Building the Kantorovich potential of four electrons on 13 sites of a diamond lattice

A finite lattice model has four electrons, at most one per site. With coordinates in units of 1/√3, the sites are A (2,3,0), B (3,2,1), C (2,1,2), D (0,3,2), E (2,5,2), F (3,0,3), G (1,2,3), H (5,2,3), J (3,4,3), K (4,1,4), L (2,3,4), M (4,5,4), P (1,4,5). The Coulomb pair energy 60/r is rounded to w = 60, 37, 31, 26, 24, 21, 20 at squared distances r² = 1, 8/3, 11/3, 16/3, 19/3, 8, 9. The mean occupations are ρ = A 0.5, B 0.3, C 0.1, D 0.2, E 0.4, F 0.5, G 0.2, H 0.2, J 0.4, K 0.4, L 0.5, M 0.1, P 0.2. A plan is a mixture of configurations (lists of occupied sites) with these means, and V is the least mean repulsion of any plan. No quantum state with these occupations has less.

The pair energies are
   B  C  D  E  F  G  H  J  K  L  M  P
A 60 37 37 37 24 31 24 31 21 26 21 20
B    60 31 31 37 37 37 37 31 31 24 21
C       37 26 60 60 31 31 37 37 21 24
D          37 24 60 20 31 21 37 21 31
E             20 31 24 60 21 37 37 31
F                37 37 26 60 31 20 21
G                   26 37 31 60 24 37
H                      37 60 31 31 21
J                         31 60 60 37
K                            37 26 24
L                               37 60
M                                  31

Given any potential u on the sites, call a configuration's repulsion minus its sum of u its net energy. If c is the lowest of the 715 net energies, averaging gives V ≥ c + Σ u_i ρ_i. Start from the Fermi–Amaldi potential, 3/4 of Σ_{j≠i} w_ij ρ_j, rounded: u = A 80, B 103, C 116, D 91, E 90, F 85, G 111, H 94, J 108, K 92, L 102, M 89, P 88. The lowest is CEHP, with c = 157 − 116 − 90 − 94 − 88 = −231, so V ≥ −231 + 377.7 = 146.7.

If every lowest configuration has at most k electrons in a set S, but ρ(S) > k, raising u on S by δ gains δ(ρ(S) − k), until a fuller configuration ties. Each step scans many sets for an S with a large gain. It lists the configurations that are lowest, then one that ties with them soonest and its present net energy.
1. S = ABEFHJKL has ρ = 3.2 but gets 2 from CEHP. CEHL has 3 there, at 186 − 116 − 90 − 94 − 102 = −216, so δ = 15. Now u = (95, 118, 116, 91, 105, 100, 111, 109, 123, 107, 117, 89, 88), c = −261, V ≥ 164.7.
2. S = ADEFGJLMP has ρ = 3 but gets 2 from CEHL, CEHP. AFJP has 4 there, at 159 − 95 − 100 − 123 − 88 = −247, so δ = 14/2 = 7. Now u = (102, 118, 116, 98, 112, 107, 118, 109, 130, 107, 124, 96, 95), c = −275, V ≥ 171.7.
3. S = DM has ρ = 0.3 but gets none from AFJP, AGJK, CEHL, CEHP. BDJK has 1 there, at 182 − 118 − 98 − 130 − 107 = −271, so δ = 4. Now u = (102, 118, 116, 102, 112, 107, 118, 109, 130, 107, 124, 100, 95), c = −275, V ≥ 172.9.
4. S = DGLP has ρ = 1.1 but gets 1 from AFJP, AGJK, BDJK, CEHL, CEHP. BDHL has 2 there, at 187 − 118 − 102 − 109 − 124 = −266, so δ = 9. Now u = (102, 118, 116, 111, 112, 107, 127, 109, 130, 107, 133, 100, 104), c = −284, V ≥ 173.8.
5. S = ADEFKL has ρ = 2.5 but gets at most 2 from AFJP, AGJK, BDHL, BDJK, CEHL, CEHP. AFLM has 3 there, at 159 − 102 − 107 − 133 − 100 = −283, so δ = 1. Now u = (103, 118, 116, 112, 113, 108, 127, 109, 130, 108, 134, 100, 104), c = −286, V ≥ 174.3.
6. S = ADEFHK has ρ = 2.2 but gets 2 from AFJP, AFLM, AGJK, BDHL, BDJK, BEFL, CEHL. DFHJ has 3 there, at 175 − 112 − 108 − 109 − 130 = −284, so δ = 2. Now u = (105, 118, 116, 114, 115, 110, 127, 111, 130, 110, 134, 100, 104), c = −290, V ≥ 174.7.
7. S = ADEKLP has ρ = 2.2 but gets at most 2 from AFJP, AFLM, AGJK, BDHL, BDJK, BEFL, CEHL, DFHJ, EFHL. ADHL has 3 there, at 175 − 105 − 114 − 111 − 134 = −289, so δ = 1. Now u = (106, 118, 116, 115, 116, 110, 127, 111, 130, 111, 135, 100, 105), c = −292, V ≥ 174.9.
8. S = DEGMP has ρ = 1.1 but gets 1 from ADHL, AEFL, AFJP, AFLM, AGJK, BDHL, BDJK, BEFL, BEKL, CEHL, EFHL. BEKP has 2 there, at 159 − 118 − 116 − 111 − 105 = −291, so δ = 1. Now u = (106, 118, 116, 116, 117, 110, 128, 111, 130, 111, 135, 101, 106), c = −293, V ≥ 175.
9. S = CDFGKLP has ρ = 2.1 but gets 2 from ADHL, AEFL, AFJP, AFLM, AGJK, BDHL, BDJK, BEFL, BEKL, BEKP, CEHL, CEHP, DEHL, EFHL. BDKL has 3 there, at 188 − 118 − 116 − 111 − 135 = −292, so δ = 1. Now u = (106, 118, 117, 117, 117, 111, 129, 111, 130, 112, 136, 101, 107), c = −295, V ≥ 175.1.

The lowest configurations can now be mixed into ρ, and such a plan attains the bound:
probability | configuration | repulsion | sum of u
0.2 | AGJK | 31 + 31 + 21 + 37 + 31 + 31 = 182 | 477
0.1 | AEFL | 37 + 24 + 26 + 20 + 37 + 31 = 175 | 470
0.1 | AFJP | 24 + 31 + 20 + 26 + 21 + 37 = 159 | 454
0.1 | AFLM | 24 + 26 + 21 + 31 + 20 + 37 = 159 | 454
0.1 | BDJK | 31 + 37 + 31 + 31 + 21 + 31 = 182 | 477
0.1 | BDKL | 31 + 31 + 31 + 21 + 37 + 37 = 188 | 483
0.1 | BEFL | 31 + 37 + 31 + 20 + 37 + 31 = 187 | 482
0.1 | CEHP | 26 + 31 + 24 + 24 + 31 + 21 = 157 | 452
0.1 | EFHL | 20 + 24 + 37 + 37 + 31 + 31 = 180 | 475
Hence V = 0.2·182 + 0.1·175 + 0.1·159 + 0.1·159 + 0.1·182 + 0.1·188 + 0.1·187 + 0.1·157 + 0.1·180 = 175.1, which is 76.48 below the mean field, Σ_{i<j} w_ij ρ_i ρ_j = 251.58. Relative to that 76.48, the gap was 37% initially, 4.4% after step 2, 1.0% after step 5, 0.26% after step 7 and 0.13% after step 8.

A state with this density exceeds V by its mean net energy above c. The next configurations are AGHP (1 above), AGKM (1 above), BDKM (1 above), BEGK (1 above), DEFH (1 above) and DFHJ (1 above), which ties with one other. So any state with this density, quantum or classical, whose repulsion is at most 175.2 has at least 90% of its probability on the 20 lowest ones.